The π population of C1 in 2-fluoroaniline from density matrices under an energy cap

2-Fluoroaniline, C₆H₆FN, is the planar ring C(NH₂)–C(F)–CH–CH–CH–CH, numbered 1 to 6 in that order, with N7 on C1 and F8 on C2. The ring atoms lie on a circle in the yz plane, with z pointing from its centre to C1 and numbers increasing from +z towards +y, and outside bonds are radial (120° angles within substituents). It has C1–C2 = 1.40, C2–C3 = 1.39, C3–C4 = 1.40, C4–C5 = 1.40, C5–C6 = 1.40, C6–C1 = 1.41, C1–N7 = 1.38, C2–F8 = 1.35, N–H = 1.01 and C–H = 1.09 Å. Ĥ is the Coulomb Hamiltonian of 10 π electrons (48 more are frozen) in 8 orbitals: π₁² π₂² π₃² π₄² π₅² of Hartree–Fock (RHF) in cc-pVDZ, and the 3 virtual π combinations closest to the STO-3G space. Its rounded integrals define a finite-basis problem, not the continuum one. Energies are in mEh, with totals counted from E(RHF) = −384.608 Eh. The Fock levels are π₁ −688 (84% on F8), π₂ −531, π₃ −447 (40% on N7), π₄ −337 (28% on C6), π₅ −287 (27% on C4), π₆ 234 (29% on C3), π₇ 252 (34% on C1) and π₈ 464. Percentages are uncertified weights of orbitals on atoms and, below, of vectors in excitations i → a of the RHF determinant (only the largest are listed).

ψ is the lowest of 1176 ¹A′ states (in Cs), and A is the π population of C1, the number of electrons in its atomic orbital. Operators are projected on these states. Atomic orbitals are the valence STO-3G functions, projected on the active orbitals and Löwdin-orthogonalized. Enclose ⟨A⟩ in ψ by semidefinite programs over the 1108 elements of the one- and two-electron density matrices, given the electron number N, the spin S and an upper bound U on the energy. Bounds are rounded outwards. Widths are taken from the printed bounds; other table entries, intermediate steps and diagnostics use unrounded values.

The one-electron matrix of A has the rounded eigenvalues 0 (×7), 1. Filling the unrounded ones from either end with 5 pairs gives A₋ = 0 ≤ A ≤ A₊ = 2. Shell by shell, RHF gives 2×0.0148 (π₁) + 2×0.2778 (π₂) + 2×0.0223 (π₃) + 2×0.0002 (π₄) + 2×0.1555 (π₅) ≈ 0.941. Every state has ⟨O†O⟩ ≥ 0 for O ~ aa (D), a†a† (Q) and a†a (G), and ⟨O†O + OO†⟩ ≥ 0 for aaa (T1). For O ~ a†a that keep its spin and spatial symmetry, the eigenstate ψ also obeys 28 Brillouin equations ⟨[Ĥ, O]⟩ = 0 (B) and, being the lowest, stability, ⟨[O†, [Ĥ, O]]⟩ ≥ 0 (St). So ⟨A⟩ lies between the extremes of A over all density matrices that pass these tests and have ⟨Ĥ⟩ ≤ U; no gap is needed. With U = −65.80, from full CI, verified dual solutions give these intervals, whose widths are in units of 0.0265, the distance from RHF's 0.9413 to the uncertified true 0.9678:
conditions | largest block | seconds | energy ≥ | ⟨A⟩ | width
D and occupations ≤ 2 | 36 | 1.2 | −3685 | [A₋, A₊] | 75
DQ | 36 | 2.5 | −290 | [0.48, 1.76] | 48
DQG | 64 | 6.9 | −77 | [0.78, 1.15] | 14
DQG + B | 64 | 6.5 | −77 | [0.924, 1.017] | 3.5
DQG + T1 | 168 | 25 | −68.4 | [0.88, 1.06] | 6.8
DQG + T1 + B | 168 | 25 | −68.4 | [0.950, 0.990] | 1.5

B removes 75% of the DQG width. It cannot raise the energy bound, since the relaxed set is closed under orbital rotations. T1 takes the distance from that bound to U from 11.2 to 2.6, for which a square-root law predicts a width of 0.37×√(2.6/11.2) ≈ 0.18; it is 0.18. Keeping occupations between 0 and 2, DQG + B gives [0.90, 1.03] without D, [0.90, 1.08] without Q and [0.77, 1.44] without G.

On states of this N and S, with the squares O†O sorted by O's spin, the DQG certificates read, with rounded multipliers, A − 0.78 ⪰ 0.00808(U − Ĥ) + squares, whose mean in ψ includes 31% from singlet G, 31% from triplet G and 24% from singlet D; and 1.15 − A ⪰ 0.00793(U − Ĥ) + squares, whose mean in ψ includes 37% from singlet G, 31% from triplet G and 14% from singlet Q. DQG's extreme one-electron density matrices (uncertified) differ most in:
element | of A | at the minimum | in ψ | at the maximum
π₂–π₇ | 0.308 | −0.100 | 0.006 | 0.114
π₅–π₇ | 0.23 | −0.089 | 0.020 | 0.111
π₂–π₈ | 0.226 | −0.051 | 0.004 | 0.069
π₅–π₈ | 0.169 | −0.053 | 0.004 | 0.061
The minimum has |⟨[Ĥ, O]⟩| = 140 for the rotation of π₂ into π₇, and a violated doublet T1 condition, led by a(π₄) a(π₄) a(π₆). The maximum has |⟨[Ĥ, O]⟩| = 140 for the rotation of π₂ into π₇, and a violated doublet T1 condition, led by a(π₄) a(π₄) a(π₆).

Looser caps give these intervals, beside the extremes over genuine states under the same cap:
cap U | all ¹A′ states (uncertified) | DQG | DQG + B | DQG + B + St
none | – | [A₋, A₊] | [0.01, A₊] | [0.48, 1.74]
0 (RHF) | [0.53, 1.40] | [0.50, 1.44] | [0.83, 1.13] | [0.83, 1.13]
−61.9 (CISD) | [0.86, 1.07] | [0.76, 1.18] | [0.91, 1.03] | [0.91, 1.03]
−65.80 (full CI) | [0.9643, 0.9713] | [0.78, 1.15] | [0.924, 1.017] | [0.924, 1.017]

Under the RHF and CISD caps, DQG + B gives a narrower interval than perfect knowledge of which density matrices belong to states would. With no cap, B and St leave 63% of DQG's interval, and B alone 99.5%. The RHF value, 0.9413, is first excluded by DQG + T1 + B, and that proves that correlation in this space raises ⟨A⟩ by 0.008 to 0.049.